The spin of five strongly repelling electrons on a complete bipartite graph of 4 and 4 sites

The eight sites have one orbital each, and the 16 bonds are 4–5, 1–5, 1–6, 1–7, 1–8, 2–5, 2–6, 2–7, 2–8, 3–5, 3–6, 3–7, 3–8, 4–6, 4–7 and 4–8. The Hamiltonian is H = −t Σ hᵢⱼ + U Σ nᵢ↑nᵢ↓, where hᵢⱼ = Σσ (c†ᵢσ cⱼσ + h.c.) hops along a bond. Here t = 1, so energies are in units of t.

This finite Hubbard model holds five electrons, and E(S) is its lowest energy with total spin S. Which spin does the ground state have at large U, and from which U on can that be proved?

Each U that suffices for the proof is rounded up, as are bounds marked ≤. Ratios come from the printed numbers.

The one-electron levels are ±4 and 0 (six times). The fully polarized state fills the lowest five, for an energy of −4.0000 at any U. Let T be the hopping, P project on states with no doubly occupied site, and Q = 1 − P. At U = ∞ only PTP is left.

S | multiplets in P | in Q | lowest of T | lowest of PTP
1/2 | 280 | 728 | −8.0000 | −5.3259
3/2 | 224 | 280 | −8.0000 | −5.1793
5/2 | 56 | 0 | −4.0000 | −4.0000

The doublet wins at U = ∞, and since that state feels no repulsion, its energy E* ≈ −5.3259 is an upper bound at every U. For another spin, let γ be the height of PTP above E*, and κ the depth of T below E*, so that Q(H − E*)Q ≥ U − κ. With B = QTP, the Schur complement shows that this spin lies above E* once U > κ + ‖B(PTP − E*)⁻¹B†‖, and more crudely once U > κ + ‖B‖²/γ. For S = 3/2 the crude value is about 2.6741 + 25.00/0.1466. Keeping all of QHQ gives the exact U at which the spin passes E*. Each value is rounded up and verified (0.2 s in all), and covers every larger U. S = 5/2 has no states in Q, and stays above E*.

S | κ | γ | ‖B‖² | U that suffices: crude | with the resolvent | with all of QHQ
3/2 | 2.6741 | 0.1466 | 25.00 | 174 | 65.6 | 60.4

So the ground state is a doublet for every U ≥ 60.4. The crude test asks for 2.9 times that, and the resolvent for 1.09 times. The doublet's own energy is lower at finite U, and an upper bound found at one U holds for all smaller U. Using it in place of E* extends the proof a step at a time.

from U | E(1/2) ≤ | first other spin to reach it | proved down to U
60.4 | −5.4948 | 3/2 | 27.3
27.3 | −5.6808 | 3/2 | 16.5
16.5 | −5.8774 | 3/2 | 11.4
11.4 | −6.0698 | 3/2 | 8.4
8.4 | −6.2581 | 3/2 | 6.52
6.52 | −6.4304 | 3/2 | 5.25
5.25 | −6.5846 | 3/2 | 4.35
4.35 | −6.7202 | 3/2 | 3.69

Together these prove S = 1/2 for all U ≥ 3.69, where we stop. Uncertified values of E(S) − E*, for the spins that depend on U, are:

U | S = 1/2 | S = 3/2
2 | −1.910 | −1.852
5 | −1.294 | −1.144
10 | −0.822 | −0.627
20 | −0.468 | −0.274
50 | −0.202 | −0.030
100 | −0.104 | 0.057
200 | −0.053 | 0.102

Other electron numbers N < 8 go the same way. Near ties at U = ∞ are left undecided.

N | E* | other S | κ | γ | ‖B‖² | U with the resolvent | with all of QHQ
2 | −6.9282 (S = 0) | 1 | −2.9282 | 2.9282 | 0.00 | 0 | 0
3 | −6.3326 (S = 1/2) | 3/2 | −2.3326 | 2.3326 | 0.00 | 0 | 0
4 | −5.831 (S = 0 or 1, within 0.01) | – | – | – | – | – | –
6 | −4.8990 (S = 0) | 1 | 3.1010 | 0.2302 | 30.00 | 50 | 44.7
6 | the same | 2 | 3.1010 | 0.2086 | 21.54 | 40.9 | 36.2
6 | the same | 3 | −0.8990 | 0.8990 | 0.00 | 0 | 0
7 | −4.0000 (S = 7/2) | 1/2 | 4.0000 | 1.1716 | 35.00 | 18.3 | 12.1
7 | the same | 3/2 | 4.0000 | 0.7639 | 28.85 | 22.8 | 17.7
7 | the same | 5/2 | 4.0000 | 0.3944 | 18.45 | 24.6 | 20.1